Counting the levels of a sum of two powers

In the continuum in three dimensions, H = −∇² + V(r) (ħ = 1, mass ½), with V(r) = r⁴ + 15√r. For E = 45, 36 and 27, limit the number N(ℓ) of levels below E with angular momentum ℓ, and the total Σ(2ℓ + 1)N(ℓ).

Limits and their constants are rounded outwards to the digits shown (lower ones down, upper ones up), before being turned into whole counts. The tables' limits and the percentages come from the printed numbers.

In t = ln r, N(ℓ) counts the levels of −d²/dt² − q below −λ², where λ = ℓ + ½ and q = r²(E − V). At E = 45, q = 45r² − 15r^(5/2) − r⁶, which peaks at r ≈ 1.6 and vanishes at 2.19. As q ≤ 49.93 ≤ 7.5², only ℓ ≤ 6 can count (Hardy). Each nodal interval needs its own share of ∫q₊^p dt, where q₊ = max(q, 0) (Bargmann for p = 1, otherwise Glaser–Martin–Grosse–Thirring):
∫q₊ dt ≈ 46.941, times 1/2, gives N ≤ 23.48/λ
∫q₊² dt ≈ 1525.0, times 3/16, gives N ≤ 286.0/λ³
∫q₊⁴ dt ≈ 2563400, times 945/8192, gives N ≤ 295800/λ⁷
∫√q₊ dt ≈ 10.718, times 2/π, gives N ≤ 6.83, as V is monotonic (Calogero–Cohn)
Solvable wells in t, with y ∝ r^b, give both limits. Morse's c + A(2y − y²) has ⌈(√A − √(λ² − c))/|b| − ½⌉ levels. A negative count means none. Interval arithmetic proves:
(a) Aimed at ℓ = 0, y = (r/1.6)³ allows q ≥ 48(2y − y²), so N ≥ ⌈1.809 − λ/3⌉.
(b) Aimed at ℓ = 0, y = (r/1.6)² allows q ≤ 0.01 + 51(2y − y²), so N ≤ ⌈3.071 − √(λ² − 0.01)/2⌉.
The table has the three integral limits that depend on λ, which are to be rounded down, and the lettered ones, which are to be rounded up. Then come the range that all the limits prove, Calogero and Cohn's included, and the true N from a validated node count.
ℓ | p=1 | p=2 | p=4 | (a) | (b) | proved | N
0 | 46.96 | 2290 | 37900000 | 1.64 | 2.83 | 2–3 | 3
1 | 15.7 | 84.8 | 17400 | 1.30 | 2.33 | 2–3 | 3
2 | 9.40 | 18.4 | 485 | 0.97 | 1.83 | 1–2 | 2
3 | 6.71 | 6.68 | 45.98 | 0.64 | 1.33 | 1–2 | 2
4 | 5.22 | 3.14 | 7.92 | 0.30 | 0.83 | 1 | 1
5 | 4.27 | 1.72 | 1.95 | −0.03 | 0.33 | 0–1 | 1
6 | 3.62 | 1.05 | 0.61 | −0.36 | −0.17 | 0 | 0
The total, 56, is bracketed by 2 + 6 + 5 + 7 + 9 = 29 and 3 + 9 + 10 + 14 + 9 + 11 = 56. For ℓ ≤ 6, Bargmann alone allows 306, and all the integrals 134. Numerically, as λ rises from ½, N drops at λ ≈ 1.78, 3.81 and 5.94. These have Σλ ≈ 11.53 and Σλ³ ≈ 270.5, which are 49% and 95% of their Lieb–Thirring limits, 23.48 and 286.0.

At E = 36, q = 36r² − 15r^(5/2) − r⁶, which peaks at r ≈ 1.5 and vanishes at 1.97. As q ≤ 28.43 ≤ 5.5², only ℓ ≤ 4 can count. The integrals are about 27.432, 508.41, 277130 and 8.2677, so N ≤ 13.72/λ, 95.33/λ³, 31970/λ⁷ and 5.27.
(a) Aimed at ℓ = 3, y = (r/1.4)³ allows q ≥ 28(2y − y²), so N ≥ ⌈1.263 − λ/3⌉.
(b) Aimed at ℓ = 0, y = (r/1.5)³ allows q ≥ 28(2y − y²), so N ≥ ⌈1.263 − λ/3⌉.
(c) Aimed at ℓ = 3, y = (r/1.5)^(5/2) allows q ≤ 5.16 + 25(2y − y²), so N ≤ ⌈1.500 − 2√(λ² − 5.16)/5⌉ for λ² > 5.16.
(d) Aimed at ℓ = 0, y = (r/1.4)² allows q ≤ 0.01 + 31(2y − y²), so N ≤ ⌈2.284 − √(λ² − 0.01)/2⌉.
ℓ | p=1 | p=2 | p=4 | (a) | (b) | (c) | (d) | proved | N
0 | 27.5 | 763 | 4100000 | 1.09 | 1.09 | none | 2.04 | 2–3 | 2
1 | 9.15 | 28.3 | 1880 | 0.76 | 0.76 | none | 1.54 | 1–2 | 2
2 | 5.49 | 6.11 | 52.4 | 0.42 | 0.42 | 1.09 | 1.04 | 1–2 | 1
3 | 3.92 | 2.23 | 4.97 | 0.09 | 0.09 | 0.44 | 0.54 | 1 | 1
4 | 3.05 | 1.05 | 0.86 | −0.24 | −0.24 | −0.05 | 0.04 | 0 | 0
The total, 20, is bracketed by 2 + 3 + 5 + 7 = 17 and 3 + 6 + 10 + 7 = 26.

At E = 27, q = 27r² − 15r^(5/2) − r⁶, which peaks at r ≈ 1.2 and vanishes at 1.66. As q ≤ 12.24 ≤ 3.5², only ℓ ≤ 2 can count. The integrals are about 12.411, 99.590, 10088 and 5.6493, so N ≤ 6.206/λ, 18.68/λ³, 1164/λ⁷ and 3.60.
(a) Aimed at ℓ = 0, y = (r/1.2)³ allows q ≥ 12(2y − y²), so N ≥ ⌈0.654 − λ/3⌉.
(b) Aimed at ℓ = 0, y = (r/1.2)² allows q ≤ 0.12 + 13(2y − y²), so N ≤ ⌈1.303 − √(λ² − 0.12)/2⌉.
ℓ | p=1 | p=2 | p=4 | (a) | (b) | proved | N
0 | 12.5 | 150 | 149000 | 0.48 | 1.13 | 1–2 | 2
1 | 4.14 | 5.54 | 68.2 | 0.15 | 0.58 | 1 | 1
2 | 2.49 | 1.20 | 1.91 | −0.18 | 0.07 | 0–1 | 0
The total, 5, is bracketed by 1 + 3 = 4 and 2 + 3 + 5 = 10.